Three-index inequalities that P, Q and G leave violated

Example 1: the phosphino radical with its P–H3 bond stretched to 2.95 Å, in 6-31+G

The phosphino radical (H₂P, SMILES [PH2]), with its P–H3 bond stretched from 1.39 to 2.95 Å. Its nuclei are fixed at these points, in Å:
P 0.118 −0.149 0
H2 −1.232 −0.491 0
H3 −0.537 2.727 0
We keep 7 electrons in 16 localized ROHF/6-31+G orbitals of the doublet, and freeze 10 core electrons. Filled in Hartree–Fock: 1 = s(P), 2 = σ(P–H2), 3 = σ(P–H3). Half filled: 4 = pz(P). Empty: 5 = σ*(P–H2), 6 = σ*(P–H3). Outer (empty, and beyond the valence shells): 7–14 = s, s′, px, py, pz, px′, py′, pz′ on P; 15 = s on H2; 16 = s on H3.

H is the Hamiltonian in these orbitals, defined by its integrals rounded to doubles, and E₀ is its lowest doublet energy, in this finite basis and not the continuum. Energies are in millihartree, measured from the Hartree–Fock energy, rounded to −341.64626 hartree. Hartree–Fock means the solution that our iterations reach, which need not be the lowest. Bounds are proved, rounding errors included, and other numbers are only computed. The bounds are rounded outwards, and the windows between them come from the printed numbers. A solve can stop short of its optimum, usually by under 0.1 millihartree, so two solves of the same program can differ slightly.

A lower bound L comes from a semidefinite program that writes H − L as a sum of squares, plus terms that vanish at this electron number and spin. The P, Q and G conditions supply the squares O†O in which O is a sum of terms a_p a_q (P), of terms a†_p a†_q (Q), or of terms a†_p a_q and a constant (G). The T2′ condition supplies (C + u)†(C + u) + (C + v)(C + v)†, whose three-body parts cancel. Here C is a sum of cubic terms a†_p a_q a_r, and u and v are sums of single annihilators. The T1 condition supplies C†C + CC† with C a sum of terms a_p a_q a_r. We take the state with S_z = S, and call cubic terms doublet or quartet as they change S_z by ½ or 3/2. The quartet part of T2′ has no u or v, so it is plain T2. The dual program minimizes the energy over one- and two-electron density matrices that give the vanishing terms a zero mean and no allowed square a negative one. No real state need have these relaxed density matrices. A square's mean is a quadratic form in its coefficients, so each condition says that this form's matrix has no negative eigenvalue. To write it, we normal-order the terms with respect to Hartree–Fock, and count distinct products of spin-orbital operators as orthonormal.

An upper bound comes from a trial state, for which we try two or more choices of orbitals and starting point, suggested by a rough solve with the whole T2′ doublet, and keep the most promising. Apart from the bound, we compute the state's second-order perturbation correction, from a random sample of its terms if there are too many to sum.

A selected-CI trial state of about 67,000 determinants in natural orbitals gives E₀ ≤ −142.85, and second-order perturbation theory would lower its energy by less than 0.01. P, Q and G give E₀ ≥ −156.51, so the window between the bounds is 13.66 wide.

We show by hand that no state has the relaxed density matrices of P, Q and G. Any C that is cubic in creators and annihilators has {C†, C} = C†C + CC† ≥ 0, and this anticommutator is at most a two-electron operator. To find short C that violate it, we take the terms that weigh most in the lowest eigenvectors of the T1 and T2 matrices, up to 900 for each spin and symmetry, and run a beam search over sums of up to four of them. Here are a few, picked for both violation and variety, with their coefficients rounded to integers. Spin orbitals are written as an orbital's number and a spin, n is a†a, and means are in thousandths. Everything is real, so ⟨{B†, A}⟩ = ⟨{A†, B}⟩.

Inequality 1 is of type T2, on 2 = σ(P–H2), 4 = pz(P) and 5 = σ*(P–H2).
Let C = a†4↓ a5↑ a2↑.
{C†, C} = n4↓ + n2↑ n5↑ − n2↑ n4↓ − n4↓ n5↑
operator | trial state | relaxed
n4↓ | 97.18 | 97.55
n2↑ n5↑ | 5.52 | 3.56
n2↑ n4↓ | 95.74 | 93.58
n4↓ n5↑ | 3.02 | 8.26
At the relaxed density matrices:
⟨{C†, C}⟩ = 97.55 + 3.56 − 93.58 − 8.26 = −0.73
That is negative, where the trial state gives 3.94. Imposing T2′ on this triple of orbitals, with every choice of spins and any u and v, raises the lower bound by less than 0.01.

Inequality 2 is of type T1, on 1 = s(P) and 4 = pz(P).
Let C = a4↑ a1↑ a4↓.
{C†, C} = 1 − n1↑ − n4↑ − n4↓ + n1↑ n4↑ + n1↑ n4↓ + n4↑ n4↓
operator | trial state | relaxed
n1↑ | 987.80 | 980.20
n4↑ | 898.48 | 896.75
n4↓ | 97.18 | 97.55
n1↑ n4↑ | 887.54 | 885.66
n1↑ n4↓ | 95.59 | 86.65
n4↑ n4↓ | 0.91 | 1.93
At the relaxed density matrices:
⟨{C†, C}⟩ = 1000 − 980.20 − 896.75 − 97.55 + 885.66 + 86.65 + 1.93 = −0.26
That is negative, where the trial state gives 0.58. Imposing T1 on this triple of orbitals, with every choice of spins, raises the lower bound by less than 0.01.

Inequality 3 is of type T2, on 2 = σ(P–H2), 3 = σ(P–H3), 5 = σ*(P–H2) and 6 = σ*(P–H3).
Let A = a†6↑ a5↑ a2↑ and B = a†3↓ a2↓ a5↑.
{A†, A} = n6↑ + n2↑ n5↑ − n2↑ n6↑ − n5↑ n6↑
{B†, B} = n3↓ + n2↓ n5↑ − n3↓ n5↑ − n2↓ n3↓
{A†, B} = −a†2↑ a†3↓ a2↓ a6↑
operator | trial state | relaxed
n6↑ | 369.2 | 367.0
n2↑ n5↑ | 5.5 | 3.6
n2↑ n6↑ | 363.0 | 356.9
n5↑ n6↑ | 6.1 | 12.5
a†2↑ a†3↓ a2↓ a6↑ | −0.6 | −5.4
n3↓ | 668.0 | 671.3
n2↓ n5↑ | 5.0 | 3.2
n3↓ n5↑ | 11.9 | 8.2
n2↓ n3↓ | 655.6 | 659.1
At the relaxed density matrices:
⟨{A†, A}⟩ = 367.0 + 3.6 − 356.9 − 12.5 = 1.2
⟨{B†, B}⟩ = 671.3 + 3.2 − 8.2 − 659.1 = 7.2
⟨{A†, B}⟩ = 5.4
Take C = 2A − B. Then ⟨{C†, C}⟩ = 4·1.2 + 7.2 − 4·5.4 = −9.6.
That is negative, where the trial state gives 25.5. Imposing T2′ on these triples of orbitals, with every choice of spins and any u and v, raises the lower bound by 0.02.

Inequality 4 is of type T1, on 2 = σ(P–H2), 3 = σ(P–H3), 5 = σ*(P–H2) and 6 = σ*(P–H3).
Let A = a5↑ a2↑ a3↓ and B = a6↑ a5↑ a2↓.
{A†, A} = 1 − n2↑ − n5↑ − n3↓ + n2↑ n5↑ + n2↑ n3↓ + n3↓ n5↑
{B†, B} = 1 − n5↑ − n6↑ − n2↓ + n5↑ n6↑ + n2↓ n5↑ + n2↓ n6↑
{A†, B} = −a†2↑ a†3↓ a2↓ a6↑
operator | trial state | relaxed
n2↑ | 984.2 | 980.8
n5↑ | 17.9 | 20.4
n3↓ | 668.0 | 671.3
n2↑ n5↑ | 5.5 | 3.6
n2↑ n3↓ | 658.1 | 662.7
n3↓ n5↑ | 11.9 | 8.2
a†2↑ a†3↓ a2↓ a6↑ | −0.6 | −5.4
n6↑ | 369.2 | 367.0
n2↓ | 981.7 | 977.7
n5↑ n6↑ | 6.1 | 12.5
n2↓ n5↑ | 5.0 | 3.2
n2↓ n6↑ | 362.4 | 355.1
At the relaxed density matrices:
⟨{A†, A}⟩ = 1000 − 980.8 − 20.4 − 671.3 + 3.6 + 662.7 + 8.2 = 2.0
⟨{B†, B}⟩ = 1000 − 20.4 − 367.0 − 977.7 + 12.5 + 3.2 + 355.1 = 5.7
⟨{A†, B}⟩ = 5.4
Take C = 2A − B. Then ⟨{C†, C}⟩ = 4·2.0 + 5.7 − 4·5.4 = −7.9.
That is negative, where the trial state gives 23.9. Imposing T1 on these triples of orbitals, with every choice of spins, raises the lower bound by 0.02.

Inequality 5 is of type T1, on 1 = s(P), 2 = σ(P–H2), 4 = pz(P), 5 = σ*(P–H2) and 11 = outer pz(P).
Let A = a5↑ a2↑ a1↑ and B = a11↑ a4↑ a2↑.
{A†, A} = 1 − n1↑ − n2↑ − n5↑ + n1↑ n2↑ + n1↑ n5↑ + n2↑ n5↑
{B†, B} = 1 − n2↑ − n4↑ − n11↑ + n2↑ n4↑ + n2↑ n11↑ + n4↑ n11↑
{A†, B} = −a†1↑ a†5↑ a11↑ a4↑
operator | trial state | relaxed
n1↑ | 987.80 | 980.20
n2↑ | 984.19 | 980.82
n5↑ | 17.91 | 20.43
n1↑ n2↑ | 972.44 | 968.11
n1↑ n5↑ | 14.60 | 9.61
n2↑ n5↑ | 5.52 | 3.56
a†1↑ a†5↑ a11↑ a4↑ | 0.86 | 1.19
n4↑ | 898.48 | 896.75
n11↑ | 5.27 | 8.02
n2↑ n4↑ | 884.61 | 882.29
n2↑ n11↑ | 4.76 | 6.52
n4↑ n11↑ | 0.98 | 0.30
At the relaxed density matrices:
⟨{A†, A}⟩ = 1000 − 980.20 − 980.82 − 20.43 + 968.11 + 9.61 + 3.56 = −0.17
⟨{B†, B}⟩ = 1000 − 980.82 − 896.75 − 8.02 + 882.29 + 6.52 + 0.30 = 3.52
⟨{A†, B}⟩ = −1.19
Take C = 3A + B. Then ⟨{C†, C}⟩ = −9·0.17 + 3.52 − 6·1.19 = −5.15.
That is negative, where the trial state gives 21.19. Imposing T1 on these triples of orbitals, with every choice of spins, raises the lower bound by less than 0.01.

Inequality 6 is of type T2, on 1 = s(P), 2 = σ(P–H2), 3 = σ(P–H3), 5 = σ*(P–H2) and 6 = σ*(P–H3).
Let A = a†5↓ a5↑ a1↑, B = a†5↓ a5↑ a2↑ and D = a†3↓ a6↑ a5↑.
{A†, A} = n5↓ + n1↑ n5↑ − n1↑ n5↓ − n5↑ n5↓
{B†, B} = n5↓ + n2↑ n5↑ − n2↑ n5↓ − n5↑ n5↓
{D†, D} = n3↓ + n5↑ n6↑ − n3↓ n5↑ − n3↓ n6↑
{A†, B} = n5↑ a†1↑ a2↑ − n5↓ a†1↑ a2↑
{A†, D} = a†1↑ a†3↓ a5↓ a6↑
{B†, D} = a†2↑ a†3↓ a5↓ a6↑
operator | trial state | relaxed
n5↓ | 16.98 | 20.82
n1↑ n5↑ | 14.60 | 9.61
n1↑ n5↓ | 13.99 | 12.19
n5↑ n5↓ | 13.22 | 18.36
n5↑ a†1↑ a2↑ | 3.93 | 3.45
n5↓ a†1↑ a2↑ | 3.75 | 3.43
a†1↑ a†3↓ a5↓ a6↑ | −11.52 | −22.95
n2↑ n5↑ | 5.52 | 3.56
n2↑ n5↓ | 5.13 | 4.42
a†2↑ a†3↓ a5↓ a6↑ | −17.94 | −34.61
n3↓ | 667.95 | 671.27
n5↑ n6↑ | 6.07 | 12.53
n3↓ n5↑ | 11.92 | 8.17
n3↓ n6↑ | 53.77 | 56.98
At the relaxed density matrices:
⟨{A†, A}⟩ = 20.82 + 9.61 − 12.19 − 18.36 = −0.12
⟨{B†, B}⟩ = 20.82 + 3.56 − 4.42 − 18.36 = 1.60
⟨{D†, D}⟩ = 671.27 + 12.53 − 8.17 − 56.98 = 618.65
⟨{A†, B}⟩ = 3.45 − 3.43 = 0.02
⟨{A†, D}⟩ = −22.95
⟨{B†, D}⟩ = −34.61
Take C = 10A + 8B + D. Then ⟨{C†, C}⟩ = −100·0.12 + 64·1.60 + 618.65 + 160·0.02 − 20·22.95 − 16·34.61 = −300.51.
That is negative, where the trial state gives 822.29. Imposing T2′ on these triples of orbitals, with every choice of spins and any u and v, raises the lower bound by 0.04.

Inequality 7 is of type T2, on 1 = s(P), 2 = σ(P–H2), 3 = σ(P–H3), 5 = σ*(P–H2), 6 = σ*(P–H3) and 9 = outer px(P).
Let A = a†3↓ a5↓ a2↓, B = a†6↑ a2↑ a5↓, D = a†6↑ a1↑ a5↓ and F = a†3↓ a9↓ a2↓.
{A†, A} = n3↓ − n2↓ n3↓ + n2↓ n5↓ − n3↓ n5↓
{B†, B} = n6↑ − n2↑ n6↑ + n2↑ n5↓ − n5↓ n6↑
{D†, D} = n6↑ − n1↑ n6↑ + n1↑ n5↓ − n5↓ n6↑
{F†, F} = n3↓ − n2↓ n3↓ + n2↓ n9↓ − n3↓ n9↓
{A†, B} = −a†6↑ a†2↓ a3↓ a2↑
{A†, D} = −a†6↑ a†2↓ a3↓ a1↑
{A†, F} = n2↓ a†5↓ a9↓ − n3↓ a†5↓ a9↓
{B†, D} = −n6↑ a†2↑ a1↑ + n5↓ a†2↑ a1↑
{B†, F} = 0
{D†, F} = 0
operator | trial state | relaxed
n3↓ | 667.95 | 671.27
n2↓ n3↓ | 655.58 | 659.14
n2↓ n5↓ | 3.66 | 2.56
n3↓ n5↓ | 10.76 | 10.21
a†6↑ a†2↓ a3↓ a2↑ | −0.63 | −5.42
a†6↑ a†2↓ a3↓ a1↑ | 0.42 | 5.10
n2↓ a†5↓ a9↓ | −0.36 | −0.78
n3↓ a†5↓ a9↓ | 0.78 | 1.74
n6↑ | 369.17 | 367.01
n2↑ n6↑ | 363.00 | 356.94
n2↑ n5↓ | 5.13 | 4.42
n5↓ n6↑ | 6.93 | 11.74
n6↑ a†2↑ a1↑ | 1.52 | 2.88
n5↓ a†2↑ a1↑ | 3.75 | 3.43
n1↑ n6↑ | 362.56 | 352.08
n1↑ n5↓ | 13.99 | 12.19
n2↓ n9↓ | 2.42 | 2.93
n3↓ n9↓ | 2.08 | 2.84
At the relaxed density matrices:
⟨{A†, A}⟩ = 671.27 − 659.14 + 2.56 − 10.21 = 4.48
⟨{B†, B}⟩ = 367.01 − 356.94 + 4.42 − 11.74 = 2.75
⟨{D†, D}⟩ = 367.01 − 352.08 + 12.19 − 11.74 = 15.38
⟨{F†, F}⟩ = 671.27 − 659.14 + 2.93 − 2.84 = 12.22
⟨{A†, B}⟩ = 5.42
⟨{A†, D}⟩ = −5.10
⟨{A†, F}⟩ = −0.78 − 1.74 = −2.52
⟨{B†, D}⟩ = −2.88 + 3.43 = 0.55
Take C = 4A − 4B + D + F. Then ⟨{C†, C}⟩ = 16·4.48 + 16·2.75 + 15.38 + 12.22 − 32·5.42 − 8·5.10 − 8·2.52 − 8·0.55 = −95.52.
That is negative, where the trial state gives 130.14. Imposing T2′ on these triples of orbitals, with every choice of spins and any u and v, raises the lower bound by 0.04.

Now we try longer operators. For each condition below we find the lowest eigenvector of its whole matrix at the relaxed density matrices of P, Q and G. We rank its cubic terms by their squared coefficient times their diagonal element's height above that eigenvalue. We take the highest, with every choice of spins on the same orbitals, and impose the condition on those alone, with any u and v for T2′. The eigenvalues are those of that smaller matrix, in thousandths. A negative eigenvalue is a violation, and any above −0.05 is shown as 0.

T2′ doublet:
cubic terms | lowest eigenvalue | fifth | E₀ ≥ | gain
52 | 0 | 0 | −156.51 | 0.00
122 | −4.5 | −0.8 | −156.16 | 0.35
326 | −12.7 | −4.4 | −153.64 | 2.87
962 | −17.2 | −11.5 | −149.54 | 6.97
2896 | −18.5 | −14.6 | −144.81 | 11.70
12032 (all) | −18.6 | −15.0 | −143.28 | 13.23

Example 2: H₂P···H···H with H1 1.43 Å from P and 1.48 Å from H5 (doublet), in 6-31+G

The definitions and methods carry over from above, with every symbol now referring to this example.

The reacting complex H₂P···H···H, with H1 1.43 Å from P and 1.48 Å from H5, in a straight line. Its nuclei are fixed at these points, in Å:
H1 1.211 −0.037 0
P −0.217 −0.113 0
H3 −0.322 0.843 1
H4 −0.322 0.843 −1
H5 2.689 0.04 0
We keep 9 electrons in 20 localized ROHF/6-31+G orbitals of the doublet, and freeze 10 core electrons. Filled in Hartree–Fock: 1 = σ(H1–P), 2 = sp(P), 3 = σ(P–H3), 4 = σ(P–H4). Half filled: 5 = s(H5). Empty: 6 = σ*(H1–P), 7 = σ*(P–H3), 8 = σ*(P–H4). Outer (empty, and beyond the valence shells): 9 = s on H1; 10–17 = s, s′, px, py, pz, px′, py′, pz′ on P; 18 = s on H3; 19 = s on H4; 20 = s on H5.

Energies are in millihartree, measured from the Hartree–Fock energy, rounded to −342.88283 hartree.

A selected-CI trial state of about 500,000 determinants in natural orbitals gives E₀ ≤ −89.0, and second-order perturbation theory would lower its energy by 0.02. P, Q and G give E₀ ≥ −109.9, so the window between the bounds is 20.9 wide.

Inequality 1 is of type T1, on 2 = sp(P), 3 = σ(P–H3), 4 = σ(P–H4), 7 = σ*(P–H3) and 8 = σ*(P–H4).
Let A = a8↓ a4↓ a2↓ and B = a7↓ a3↓ a2↓.
{A†, A} = 1 − n2↓ − n4↓ − n8↓ + n2↓ n4↓ + n2↓ n8↓ + n4↓ n8↓
{B†, B} = 1 − n2↓ − n3↓ − n7↓ + n2↓ n3↓ + n2↓ n7↓ + n3↓ n7↓
{A†, B} = a†4↓ a†8↓ a7↓ a3↓
operator | trial state | relaxed
n2↓ | 981.84 | 965.02
n4↓ | 984.39 | 980.85
n8↓ | 15.33 | 18.78
n2↓ n4↓ | 966.83 | 952.91
n2↓ n8↓ | 12.20 | 8.90
n4↓ n8↓ | 3.53 | 2.71
a†4↓ a†8↓ a7↓ a3↓ | −0.34 | −1.15
n3↓ | 984.39 | 980.85
n7↓ | 15.33 | 18.78
n2↓ n3↓ | 966.83 | 952.91
n2↓ n7↓ | 12.20 | 8.90
n3↓ n7↓ | 3.52 | 2.71
At the relaxed density matrices:
⟨{A†, A}⟩ = 1000 − 965.02 − 980.85 − 18.78 + 952.91 + 8.90 + 2.71 = −0.13
⟨{B†, B}⟩ = 1000 − 965.02 − 980.85 − 18.78 + 952.91 + 8.90 + 2.71 = −0.13
⟨{A†, B}⟩ = −1.15
Take C = A + B. Then ⟨{C†, C}⟩ = −0.13 − 0.13 − 2·1.15 = −2.56.
That is negative, where the trial state gives 1.31. Imposing T1 on these triples of orbitals, with every choice of spins, raises the lower bound by 0.03.

Inequality 2 is of type T1, on 1 = σ(H1–P), 2 = sp(P), 3 = σ(P–H3), 4 = σ(P–H4), 6 = σ*(H1–P), 7 = σ*(P–H3) and 8 = σ*(P–H4).
Let A = a4↓ a2↓ a8↑, B = a3↓ a2↓ a7↑ and D = a2↓ a1↓ a6↑.
{A†, A} = 1 − n8↑ − n2↓ − n4↓ + n2↓ n8↑ + n4↓ n8↑ + n2↓ n4↓
{B†, B} = 1 − n7↑ − n2↓ − n3↓ + n2↓ n7↑ + n3↓ n7↑ + n2↓ n3↓
{D†, D} = 1 − n6↑ − n1↓ − n2↓ + n1↓ n6↑ + n2↓ n6↑ + n1↓ n2↓
{A†, B} = a†8↑ a†4↓ a3↓ a7↑
{A†, D} = −a†8↑ a†4↓ a1↓ a6↑
{B†, D} = −a†7↑ a†3↓ a1↓ a6↑
operator | trial state | relaxed
n8↑ | 15.62 | 19.66
n2↓ | 981.84 | 965.02
n4↓ | 984.39 | 980.85
n2↓ n8↑ | 12.41 | 9.12
n4↓ n8↑ | 4.51 | 3.63
n2↓ n4↓ | 966.83 | 952.91
a†8↑ a†4↓ a3↓ a7↑ | −0.30 | −0.90
a†8↑ a†4↓ a1↓ a6↑ | 0.31 | 0.79
n7↑ | 15.62 | 19.66
n3↓ | 984.39 | 980.85
n2↓ n7↑ | 12.41 | 9.12
n3↓ n7↑ | 4.51 | 3.63
n2↓ n3↓ | 966.83 | 952.91
a†7↑ a†3↓ a1↓ a6↑ | 0.31 | 0.79
n6↑ | 19.29 | 23.55
n1↓ | 979.83 | 976.16
n1↓ n6↑ | 6.44 | 6.01
n2↓ n6↑ | 15.30 | 11.25
n1↓ n2↓ | 962.46 | 948.97
At the relaxed density matrices:
⟨{A†, A}⟩ = 1000 − 19.66 − 965.02 − 980.85 + 9.12 + 3.63 + 952.91 = 0.13
⟨{B†, B}⟩ = 1000 − 19.66 − 965.02 − 980.85 + 9.12 + 3.63 + 952.91 = 0.13
⟨{D†, D}⟩ = 1000 − 23.55 − 976.16 − 965.02 + 6.01 + 11.25 + 948.97 = 1.50
⟨{A†, B}⟩ = −0.90
⟨{A†, D}⟩ = −0.79
⟨{B†, D}⟩ = −0.79
Take C = A + B + D. Then ⟨{C†, C}⟩ = 0.13 + 0.13 + 1.50 − 2·0.90 − 2·0.79 − 2·0.79 = −3.20.
That is negative, where the trial state gives 5.20. Imposing T1 on these triples of orbitals, with every choice of spins, raises the lower bound by 0.11.

Inequality 3 is of type T2, on 1 = σ(H1–P), 2 = sp(P), 5 = s(H5) and 6 = σ*(H1–P).
Let A = a†2↑ a5↑ a5↓, B = a†2↑ a1↑ a5↓ and D = a†2↑ a5↑ a6↓.
{A†, A} = n2↑ − n2↑ n5↑ − n2↑ n5↓ + n5↑ n5↓
{B†, B} = n2↑ − n1↑ n2↑ + n1↑ n5↓ − n2↑ n5↓
{D†, D} = n2↑ − n2↑ n5↑ − n2↑ n6↓ + n5↑ n6↓
{A†, B} = −n2↑ a†5↑ a1↑ + n5↓ a†5↑ a1↑
{A†, D} = −n2↑ a†5↓ a6↓ + n5↑ a†5↓ a6↓
{B†, D} = a†1↑ a†5↓ a6↓ a5↑
operator | trial state | relaxed
n2↑ | 985.90 | 978.12
n2↑ n5↑ | 979.65 | 968.19
n2↑ n5↓ | 8.69 | 15.51
n5↑ n5↓ | 5.00 | 8.06
n2↑ a†5↑ a1↑ | 5.22 | 5.67
n5↓ a†5↑ a1↑ | 1.43 | 1.41
n2↑ a†5↓ a6↓ | 5.24 | 4.63
n5↑ a†5↓ a6↓ | 5.08 | 6.39
n1↑ n2↑ | 970.56 | 966.06
n1↑ n5↓ | 8.43 | 15.32
a†1↑ a†5↓ a6↓ a5↑ | 4.96 | 6.74
n2↑ n6↓ | 12.67 | 10.36
n5↑ n6↓ | 14.48 | 15.44
At the relaxed density matrices:
⟨{A†, A}⟩ = 978.12 − 968.19 − 15.51 + 8.06 = 2.48
⟨{B†, B}⟩ = 978.12 − 966.06 + 15.32 − 15.51 = 11.87
⟨{D†, D}⟩ = 978.12 − 968.19 − 10.36 + 15.44 = 15.01
⟨{A†, B}⟩ = −5.67 + 1.41 = −4.26
⟨{A†, D}⟩ = −4.63 + 6.39 = 1.76
⟨{B†, D}⟩ = 6.74
Take C = 5A + 3B − 2D. Then ⟨{C†, C}⟩ = 25·2.48 + 9·11.87 + 4·15.01 − 30·4.26 − 20·1.76 − 12·6.74 = −15.01.
That is negative, where the trial state gives 61.94. Imposing T2′ on these triples of orbitals, with every choice of spins and any u and v, raises the lower bound by less than 0.01.

Inequality 4 is of type T2, on 1 = σ(H1–P), 3 = σ(P–H3), 4 = σ(P–H4), 5 = s(H5), 6 = σ*(H1–P), 7 = σ*(P–H3) and 8 = σ*(P–H4).
Let A = a†5↑ a6↓ a1↓, B = a†5↑ a7↓ a3↓, D = a†5↑ a8↓ a4↓ and F = a†5↑ a6↓ a5↓.
{A†, A} = n5↑ − n1↓ n5↑ − n5↑ n6↓ + n1↓ n6↓
{B†, B} = n5↑ − n3↓ n5↑ − n5↑ n7↓ + n3↓ n7↓
{D†, D} = n5↑ − n4↓ n5↑ − n5↑ n8↓ + n4↓ n8↓
{F†, F} = n5↑ − n5↑ n5↓ − n5↑ n6↓ + n5↓ n6↓
{A†, B} = a†1↓ a†6↓ a7↓ a3↓
{A†, D} = a†1↓ a†6↓ a8↓ a4↓
{A†, F} = −n5↑ a†1↓ a5↓ + n6↓ a†1↓ a5↓
{B†, D} = a†3↓ a†7↓ a8↓ a4↓
{B†, F} = a†3↓ a†7↓ a6↓ a5↓
{D†, F} = a†4↓ a†8↓ a6↓ a5↓
operator | trial state | relaxed
n5↑ | 993.55 | 986.04
n1↓ n5↑ | 977.10 | 970.67
n5↑ n6↓ | 14.48 | 15.44
n1↓ n6↓ | 3.58 | 3.10
a†1↓ a†6↓ a7↓ a3↓ | 0.30 | 1.04
a†1↓ a†6↓ a8↓ a4↓ | 0.30 | 1.04
n5↑ a†1↓ a5↓ | 35.10 | 44.73
n6↓ a†1↓ a5↓ | 0.31 | 0.14
n3↓ n5↑ | 978.28 | 971.95
n5↑ n7↓ | 15.10 | 15.40
n3↓ n7↓ | 3.52 | 2.71
a†3↓ a†7↓ a8↓ a4↓ | −0.34 | −1.15
a†3↓ a†7↓ a6↓ a5↓ | −0.01 | 0.02
n4↓ n5↑ | 978.28 | 971.95
n5↑ n8↓ | 15.10 | 15.40
n4↓ n8↓ | 3.53 | 2.71
a†4↓ a†8↓ a6↓ a5↓ | −0.01 | 0.02
n5↑ n5↓ | 5.00 | 8.06
n5↓ n6↓ | 0.21 | 2.93
At the relaxed density matrices:
⟨{A†, A}⟩ = 986.04 − 970.67 − 15.44 + 3.10 = 3.03
⟨{B†, B}⟩ = 986.04 − 971.95 − 15.40 + 2.71 = 1.40
⟨{D†, D}⟩ = 986.04 − 971.95 − 15.40 + 2.71 = 1.40
⟨{F†, F}⟩ = 986.04 − 8.06 − 15.44 + 2.93 = 965.47
⟨{A†, B}⟩ = 1.04
⟨{A†, D}⟩ = 1.04
⟨{A†, F}⟩ = −44.73 + 0.14 = −44.59
⟨{B†, D}⟩ = −1.15
⟨{B†, F}⟩ = 0.02
⟨{D†, F}⟩ = 0.02
Take C = 20A − 18B − 18D + F. Then ⟨{C†, C}⟩ = 400·3.03 + 324·1.40 + 324·1.40 + 965.47 − 720·1.04 − 720·1.04 − 40·44.59 − 648·1.15 − 36·0.02 − 36·0.02 = −943.17.
That is negative, where the trial state gives 3545.44. Imposing T2′ on these triples of orbitals, with every choice of spins and any u and v, raises the lower bound by 0.02.

Now we try longer operators.

T1 doublet:
cubic terms | lowest eigenvalue | fifth | E₀ ≥ | gain
22 | 0 | 0 | −109.9 | 0.0
88 | −3.2 | −0.2 | −109.7 | 0.2
316 | −6.1 | −3.6 | −108.5 | 1.4
924 | −8.2 | −6.5 | −106.1 | 3.8
2860 | −8.9 | −7.8 | −103.2 | 6.7
7600 (all) | −9.0 | −8.4 | −101.1 | 8.8

T1 quartet:
cubic terms | lowest eigenvalue | fifth | E₀ ≥ | gain
20 | −2.8 | 0 | −109.8 | 0.1
60 | −3.2 | −0.7 | −109.7 | 0.2
200 | −3.4 | −1.1 | −109.6 | 0.3
600 | −3.4 | −1.7 | −109.4 | 0.5
2280 (all) | −3.4 | −2.2 | −109.0 | 0.9

T2 quartet:
cubic terms | lowest eigenvalue | fifth | E₀ ≥ | gain
20 | −0.3 | 0 | −109.9 | 0.0
60 | −3.7 | 0 | −109.6 | 0.3
200 | −6.0 | −2.4 | −109.0 | 0.9
600 | −7.4 | −5.0 | −107.4 | 2.5
2000 | −7.9 | −6.5 | −104.9 | 5.0
7600 (all) | −8.0 | −7.1 | −101.4 | 8.5

T2′ doublet:
cubic terms | lowest eigenvalue | fifth | E₀ ≥ | gain
26 | 0 | 0 | −109.9 | 0.0
102 | −3.8 | 0 | −109.7 | 0.2
376 | −9.9 | −4.5 | −108.1 | 1.8
1038 | −16.2 | −9.7 | −103.5 | 6.4
3304 | −19.5 | −13.7 | −96.3 | 13.6
9222 | −20.3 | −15.9 | −91.0 | 18.9
23600 (all) | −20.4 | −16.9 | −89.5 | 20.4

Example 3: H₂P···CH₃···H with C 1.93 Å from P and 2.27 Å from H8 (doublet), in 6-31G

The definitions and methods carry over from above, with every symbol now referring to this example.

The reacting complex H₂P···CH₃···H, with C 1.93 Å from P and 2.27 Å from H8, in a straight line. Its nuclei are fixed at these points, in Å:
C 0.022 0 1.107
H2 0.732 −0.753 1.414
H3 0.301 1.003 1.395
H4 −1.003 −0.249 1.338
P 0.107 0 −0.822
H6 −0.849 1 −0.919
H7 −0.849 −1 −0.919
H8 −0.077 0 3.374
We keep 15 electrons in 28 localized ROHF/6-31G orbitals of the doublet, and freeze 12 core electrons. Filled in Hartree–Fock: 1 = σ(C–H2), 2 = σ(C–H3), 3 = σ(C–H4), 4 = σ(C–P), 5 = sp(P), 6 = σ(P–H6), 7 = σ(P–H7). Half filled: 8 = s(H8). Empty: 9 = σ*(C–H2), 10 = σ*(C–H3), 11 = σ*(C–H4), 12 = σ*(C–P), 13 = σ*(P–H6), 14 = σ*(P–H7). Outer (empty, and beyond the valence shells): 15–18 = s, px, py, pz on C; 19 = s on H2; 20 = s on H3; 21 = s on H4; 22–25 = s, px, py, pz on P; 26 = s on H6; 27 = s on H7; 28 = s on H8.

Energies are in millihartree, measured from the Hartree–Fock energy, rounded to −381.90481 hartree.

A selected-CI trial state of about 1.8 million determinants in localized orbitals gives E₀ ≤ −189.2, and second-order perturbation theory would lower its energy by 1.4. P, Q and G give E₀ ≥ −248.3, so the window between the bounds is 59.1 wide.

Inequality 1 is of type T1, on 5 = sp(P), 6 = σ(P–H6) and 13 = σ*(P–H6).
Let C = a13↓ a6↓ a5↓.
{C†, C} = 1 − n5↓ − n6↓ − n13↓ + n5↓ n6↓ + n5↓ n13↓ + n6↓ n13↓
operator | trial state | relaxed
n5↓ | 984.89 | 963.31
n6↓ | 984.73 | 979.27
n13↓ | 15.37 | 20.46
n5↓ n6↓ | 970.12 | 950.38
n5↓ n13↓ | 12.17 | 9.18
n6↓ n13↓ | 3.88 | 3.14
At the relaxed density matrices:
⟨{C†, C}⟩ = 1000 − 963.31 − 979.27 − 20.46 + 950.38 + 9.18 + 3.14 = −0.34
That is negative, where the trial state gives 1.18. Imposing T1 on this triple of orbitals, with every choice of spins, raises the lower bound by less than 0.01.

Inequality 2 is of type T1, on 5 = sp(P), 7 = σ(P–H7) and 14 = σ*(P–H7).
Let C = a14↓ a7↓ a5↓.
{C†, C} = 1 − n5↓ − n7↓ − n14↓ + n5↓ n7↓ + n5↓ n14↓ + n7↓ n14↓
operator | trial state | relaxed
n5↓ | 984.89 | 963.31
n7↓ | 984.72 | 979.19
n14↓ | 15.42 | 20.50
n5↓ n7↓ | 970.10 | 950.29
n5↓ n14↓ | 12.20 | 9.28
n7↓ n14↓ | 3.89 | 3.14
At the relaxed density matrices:
⟨{C†, C}⟩ = 1000 − 963.31 − 979.19 − 20.50 + 950.29 + 9.28 + 3.14 = −0.29
That is negative, where the trial state gives 1.16. Imposing T1 on this triple of orbitals, with every choice of spins, raises the lower bound by less than 0.01.

Inequality 3 is of type T1, on 4 = σ(C–P), 5 = sp(P), 6 = σ(P–H6), 12 = σ*(C–P) and 13 = σ*(P–H6).
Let A = a12↑ a4↑ a5↓ and B = a13↑ a6↑ a5↓.
{A†, A} = 1 − n4↑ − n12↑ − n5↓ + n4↑ n12↑ + n4↑ n5↓ + n5↓ n12↑
{B†, B} = 1 − n6↑ − n13↑ − n5↓ + n6↑ n13↑ + n5↓ n6↑ + n5↓ n13↑
{A†, B} = a†4↑ a†12↑ a13↑ a6↑
operator | trial state | relaxed
n4↑ | 978.96 | 971.43
n12↑ | 21.69 | 30.65
n5↓ | 984.89 | 963.31
n4↑ n12↑ | 6.07 | 6.16
n4↑ n5↓ | 965.59 | 944.82
n5↓ n12↑ | 18.51 | 14.55
a†4↑ a†12↑ a13↑ a6↑ | 0.32 | 0.98
n6↑ | 984.76 | 980.15
n13↑ | 15.43 | 20.98
n6↑ n13↑ | 3.94 | 3.62
n5↓ n6↑ | 971.24 | 951.87
n5↓ n13↑ | 12.37 | 9.47
At the relaxed density matrices:
⟨{A†, A}⟩ = 1000 − 971.43 − 30.65 − 963.31 + 6.16 + 944.82 + 14.55 = 0.14
⟨{B†, B}⟩ = 1000 − 980.15 − 20.98 − 963.31 + 3.62 + 951.87 + 9.47 = 0.52
⟨{A†, B}⟩ = 0.98
Take C = A − B. Then ⟨{C†, C}⟩ = 0.14 + 0.52 − 2·0.98 = −1.30.
That is negative, where the trial state gives 6.46. Imposing T1 on these triples of orbitals, with every choice of spins, raises the lower bound by 0.03.

Inequality 4 is of type T1, on 5 = sp(P), 6 = σ(P–H6), 7 = σ(P–H7), 13 = σ*(P–H6) and 14 = σ*(P–H7).
Let A = a6↓ a5↓ a13↑ and B = a7↓ a5↓ a14↑.
{A†, A} = 1 − n13↑ − n5↓ − n6↓ + n5↓ n13↑ + n6↓ n13↑ + n5↓ n6↓
{B†, B} = 1 − n14↑ − n5↓ − n7↓ + n5↓ n14↑ + n7↓ n14↑ + n5↓ n7↓
{A†, B} = a†13↑ a†6↓ a7↓ a14↑
operator | trial state | relaxed
n13↑ | 15.43 | 20.98
n5↓ | 984.89 | 963.31
n6↓ | 984.73 | 979.27
n5↓ n13↑ | 12.37 | 9.47
n6↓ n13↑ | 4.81 | 4.10
n5↓ n6↓ | 970.12 | 950.38
a†13↑ a†6↓ a7↓ a14↑ | −0.27 | −1.04
n14↑ | 15.48 | 21.06
n7↓ | 984.72 | 979.19
n5↓ n14↑ | 12.41 | 9.63
n7↓ n14↑ | 4.81 | 4.11
n5↓ n7↓ | 970.10 | 950.29
At the relaxed density matrices:
⟨{A†, A}⟩ = 1000 − 20.98 − 963.31 − 979.27 + 9.47 + 4.10 + 950.38 = 0.39
⟨{B†, B}⟩ = 1000 − 21.06 − 963.31 − 979.19 + 9.63 + 4.11 + 950.29 = 0.47
⟨{A†, B}⟩ = −1.04
Take C = A + B. Then ⟨{C†, C}⟩ = 0.39 + 0.47 − 2·1.04 = −1.22.
That is negative, where the trial state gives 3.94. Imposing T1 on these triples of orbitals, with every choice of spins, raises the lower bound by 0.03.

Inequality 5 is of type T1, on 4 = σ(C–P), 5 = sp(P), 6 = σ(P–H6), 7 = σ(P–H7), 12 = σ*(C–P), 13 = σ*(P–H6) and 14 = σ*(P–H7).
Let A = a12↓ a5↓ a4↓, B = a13↓ a6↓ a5↓ and D = a14↓ a7↓ a5↓.
{A†, A} = 1 − n4↓ − n5↓ − n12↓ + n4↓ n5↓ + n4↓ n12↓ + n5↓ n12↓
{B†, B} = 1 − n5↓ − n6↓ − n13↓ + n5↓ n6↓ + n5↓ n13↓ + n6↓ n13↓
{D†, D} = 1 − n5↓ − n7↓ − n14↓ + n5↓ n7↓ + n5↓ n14↓ + n7↓ n14↓
{A†, B} = −a†4↓ a†12↓ a13↓ a6↓
{A†, D} = −a†4↓ a†12↓ a14↓ a7↓
{B†, D} = a†6↓ a†13↓ a14↓ a7↓
operator | trial state | relaxed
n4↓ | 978.0 | 968.5
n5↓ | 984.9 | 963.3
n12↓ | 21.2 | 29.0
n4↓ n5↓ | 963.6 | 941.9
n4↓ n12↓ | 5.5 | 4.9
n5↓ n12↓ | 17.6 | 13.8
a†4↓ a†12↓ a13↓ a6↓ | 0.3 | 1.2
a†4↓ a†12↓ a14↓ a7↓ | 0.3 | 1.2
n6↓ | 984.7 | 979.3
n13↓ | 15.4 | 20.5
n5↓ n6↓ | 970.1 | 950.4
n5↓ n13↓ | 12.2 | 9.2
n6↓ n13↓ | 3.9 | 3.1
a†6↓ a†13↓ a14↓ a7↓ | −0.3 | −1.1
n7↓ | 984.7 | 979.2
n14↓ | 15.4 | 20.5
n5↓ n7↓ | 970.1 | 950.3
n5↓ n14↓ | 12.2 | 9.3
n7↓ n14↓ | 3.9 | 3.1
At the relaxed density matrices:
⟨{A†, A}⟩ = 1000 − 968.5 − 963.3 − 29.0 + 941.9 + 4.9 + 13.8 = −0.2
⟨{B†, B}⟩ = 1000 − 963.3 − 979.3 − 20.5 + 950.4 + 9.2 + 3.1 = −0.4
⟨{D†, D}⟩ = 1000 − 963.3 − 979.2 − 20.5 + 950.3 + 9.3 + 3.1 = −0.3
⟨{A†, B}⟩ = −1.2
⟨{A†, D}⟩ = −1.2
⟨{B†, D}⟩ = −1.1
Take C = A + B + D. Then ⟨{C†, C}⟩ = −0.2 − 0.4 − 0.3 − 2·1.2 − 2·1.2 − 2·1.1 = −7.9.
That is negative, where the trial state gives 3.2. Imposing T1 on these triples of orbitals, with every choice of spins, raises the lower bound by 0.17.

Inequality 6 is of type T2, on 4 = σ(C–P), 6 = σ(P–H6), 7 = σ(P–H7), 12 = σ*(C–P), 13 = σ*(P–H6) and 14 = σ*(P–H7).
Let A = a†13↑ a13↓ a6↓, B = a†14↑ a13↓ a6↓, D = a†12↑ a13↓ a4↓ and F = a†14↑ a13↓ a7↓.
{A†, A} = n13↑ − n6↓ n13↑ − n13↑ n13↓ + n6↓ n13↓
{B†, B} = n14↑ − n6↓ n14↑ − n13↓ n14↑ + n6↓ n13↓
{D†, D} = n12↑ − n4↓ n12↑ − n12↑ n13↓ + n4↓ n13↓
{F†, F} = n14↑ − n7↓ n14↑ − n13↓ n14↑ + n7↓ n13↓
{A†, B} = a†14↑ a13↑ − n6↓ a†14↑ a13↑ − n13↓ a†14↑ a13↑
{A†, D} = −a†12↑ a†6↓ a4↓ a13↑
{A†, F} = −a†14↑ a†6↓ a7↓ a13↑
{B†, D} = −a†12↑ a†6↓ a4↓ a14↑
{B†, F} = −n14↑ a†6↓ a7↓ + n13↓ a†6↓ a7↓
{D†, F} = −a†14↑ a†4↓ a7↓ a12↑
operator | trial state | relaxed
n13↑ | 15.43 | 20.98
n6↓ n13↑ | 4.81 | 4.10
n13↑ n13↓ | 12.09 | 18.31
n6↓ n13↓ | 3.88 | 3.14
a†14↑ a13↑ | −2.06 | −2.48
n6↓ a†14↑ a13↑ | −1.65 | −2.07
n13↓ a†14↑ a13↑ | −1.05 | −1.49
a†12↑ a†6↓ a4↓ a13↑ | 2.29 | 6.21
a†14↑ a†6↓ a7↓ a13↑ | −2.24 | −5.05
n14↑ | 15.48 | 21.06
n6↓ n14↑ | 14.76 | 14.92
n13↓ n14↑ | 0.86 | 6.58
a†12↑ a†6↓ a4↓ a14↑ | 0.07 | −0.35
n14↑ a†6↓ a7↓ | 1.20 | 2.13
n13↓ a†6↓ a7↓ | 1.23 | 2.17
n12↑ | 21.69 | 30.65
n4↓ n12↑ | 9.45 | 10.07
n12↑ n13↓ | 1.02 | 8.05
n4↓ n13↓ | 14.49 | 14.69
a†14↑ a†4↓ a7↓ a12↑ | 2.30 | 6.20
n7↓ n14↑ | 4.81 | 4.11
n7↓ n13↓ | 14.61 | 15.27
At the relaxed density matrices:
⟨{A†, A}⟩ = 20.98 − 4.10 − 18.31 + 3.14 = 1.71
⟨{B†, B}⟩ = 21.06 − 14.92 − 6.58 + 3.14 = 2.70
⟨{D†, D}⟩ = 30.65 − 10.07 − 8.05 + 14.69 = 27.22
⟨{F†, F}⟩ = 21.06 − 4.11 − 6.58 + 15.27 = 25.64
⟨{A†, B}⟩ = −2.48 + 2.07 + 1.49 = 1.08
⟨{A†, D}⟩ = −6.21
⟨{A†, F}⟩ = 5.05
⟨{B†, D}⟩ = 0.35
⟨{B†, F}⟩ = −2.13 + 2.17 = 0.04
⟨{D†, F}⟩ = −6.20
Take C = 5A − 2B + D − F. Then ⟨{C†, C}⟩ = 25·1.71 + 4·2.70 + 27.22 + 25.64 − 20·1.08 − 10·6.21 − 10·5.05 − 4·0.35 + 4·0.04 + 2·6.20 = −16.63.
That is negative, where the trial state gives 72.24. Imposing T2′ on these triples of orbitals, with every choice of spins and any u and v, raises the lower bound by 0.01.

Now we try longer operators.

T1 doublet:
cubic terms | lowest eigenvalue | fifth | E₀ ≥ | gain
20 | 0 | 0 | −248.3 | 0.0
78 | −4.7 | −0.9 | −248.1 | 0.2
286 | −8.8 | −4.5 | −247.4 | 0.9
974 | −10.8 | −7.7 | −246.0 | 2.3
3032 | −12.1 | −9.6 | −242.1 | 6.2
8772 | −12.5 | −10.7 | −236.4 | 11.9
21168 (all) | −12.6 | −11.3 | −229.9 | 18.4

T2′ doublet:
cubic terms | lowest eigenvalue | fifth | E₀ ≥ | gain
34 | 0 | 0 | −248.3 | 0.0
100 | −8.0 | 0 | −247.6 | 0.7
338 | −17.2 | −1.4 | −246.2 | 2.1
1030 | −23.9 | −7.8 | −242.5 | 5.8
3592 | −29.2 | −14.0 | −230.7 | 17.6
10086 | −31.9 | −20.9 | −217.2 | 31.1
65072 (all) | −33.2 | −31.1 | −191.9 | 56.4